Temple and Schur bounds for Ni₃Mn₂ as a cubane with a dangling site

Sites 1, 2, 3 are Ni²⁺ (s = 1); sites 4, 5 are Mn²⁺ (s = 5/2). H = Σ J Sᵢ·Sⱼ over 7 bonds (model values, cm⁻¹):
J = −9 on 1–2
J = −7 on 2–3
J = −6 on 1–3
J = 4 on 4–5
J = 2 on 1–4, 2–4, 3–4
Bound E(S), the lowest energy of total spin S, and find the ground state's spin.

Bounds are rounded outwards (lower ones down, upper ones up), and the squared elements w and the terms of Schur's sum are rounded up. Errors and differences come from the printed numbers.

With S(…) summing spins, H is H₀ = −9 S₁·S₂ − 7 S(1,2)·S₃ + 2 S(1,2,3,5)·S₄ plus V = S₁·S₃ + 2 S₄·S₅. If S(1,2), S(1,2,3) and S(1,2,3,5) have spins a, b and c, H₀ has Kambe's levels ε = −a(a+1) − 3.5 b(b+1) − c(c+1) + S(S+1) + 16.25. Piece by piece,
  S₁·S₃ ≥ −1×(1 + 1) = −2
  2 S₄·S₅ ≥ −2×(5/2)×(5/2 + 1) = −17.5
So V ≥ −2 − 17.5 = −19.5.

By Weyl, a sector's nth level is at least its nth ε − 19.5; ρ is this bound for n = 2. Its first Kambe state has ⟨H⟩ = η ≥ E, where each bond of V adds J × projection factors × the dot product of the groups it joins. V's squared elements w to other states follow from 6j symbols, and only nonzero ones are listed. Temple gives E ≥ η − Σw/(ρ − η) if η < ρ. The Schur complement gives E ≥ L if L < ρ and Σ w/(ε − 19.5 − L) ≤ η − L.

S = 3, 26 multiplets: (a, b, c) = (2, 3, 11/2) at ε = −55.5, (2, 3, 9/2) at −44.5, (2, 3, 7/2) at −35.5, (2, 3, 5/2) at −28.5, …
  η = −55.5 + 1×(1/2)×2 + 2×(5/11)×(−65/4) = −762/11, between −69.2728 and −69.2727, and ρ = −64.
  To (2, 3, 9/2) at −44.5: w = 2²×270/121 < 8.926
  Temple: E ≥ −69.2728 − 8.926/5.2727 ≥ −70.966.
  Schur: L = −70.621 works, as 8.926/6.621 ≤ 1.3482 ≤ 1.3482.

S = 2, 25 multiplets: (a, b, c) = (2, 3, 9/2) at ε = −50.5, (2, 3, 7/2) at −41.5, (2, 3, 5/2) at −34.5, (2, 3, 3/2) at −29.5, …
  η = −50.5 + 1×(1/2)×2 + 2×(43/99)×(−55/4) = −553/9, between −61.44445 and −61.44444, and ρ = −61.
  To (2, 3, 7/2) at −41.5: w = 2²×275/81 < 13.581
  Temple: E ≥ −61.44445 − 13.581/0.44444 ≥ −92.003, worse than Weyl's −70.
  Schur: L = −64.915 works, as 13.581/3.915 ≤ 3.46897 ≤ 3.47055.

S = 4, 23 multiplets: (a, b, c) = (2, 3, 11/2) at ε = −47.5, (2, 3, 9/2) at −36.5, (2, 3, 7/2) at −27.5, (2, 3, 5/2) at −20.5, …
  η = −47.5 + 1×(1/2)×2 + 2×(5/11)×(−49/4) = −634/11, between −57.6364 and −57.6363, and ρ = −56.
  To (2, 3, 9/2) at −36.5: w = 2²×546/121 < 18.05
  Temple: E ≥ −57.6364 − 18.05/1.6363 ≥ −68.668, worse than Weyl's −67.
  Schur: L = −61.145 works, as 18.05/5.145 ≤ 3.5083 ≤ 3.5086.

S = 1, 19 multiplets: (a, b, c) = (2, 3, 7/2) at ε = −45.5, (2, 3, 5/2) at −38.5, (2, 3, 3/2) at −33.5, (2, 2, 7/2) at −24.5, …
  η = −45.5 + 1×(1/2)×2 + 2×(25/63)×(−45/4) = −374/7, between −53.42858 and −53.42857, and ρ = −58.
  To (2, 3, 5/2) at −38.5: w = 2²×150/49 < 12.245
  Temple fails, as η ≥ ρ.
  Schur: L = −59.894 works, as 12.245/1.894 ≤ 6.46516 ≤ 6.46542.

Diagonalization certifies −69.83192 ≤ E(3) ≤ −69.83191. Errors from that upper end, relative to η − E ≈ −69.2727 + 69.83191 = 0.55921, with Schur and Ritz keeping the lowest Kambe states exactly:
  Weyl: ≥ −75 (924%)
  Temple: ≥ −70.966 (203%)
  1 state: ≥ −70.621 (141%), ≤ −69.2727 (100%)
  2 states: ≥ −69.868 (6.5%), ≤ −69.798 (6.1%)
  3 states: ≥ −69.8334 (0.27%), ≤ −69.8302 (0.31%)
  6 states: ≥ −69.83192 (<0.01%), ≤ −69.83191 (<0.01%)
Second-order perturbation theory, −69.2727 − 8.926/11 ≈ −70.084, is too low by 45% of η − E.

For other spins Weyl gives E(0) ≥ −60 from (2, 3, 5/2), E(5) ≥ −57 from (2, 3, 11/2), E(6) ≥ −45 from (2, 3, 11/2), and no less for the rest. So S = 3 is lowest, by between −64.915 + 69.83191 = 4.91691 and −61.44444 + 69.83192 = 8.38748 cm⁻¹.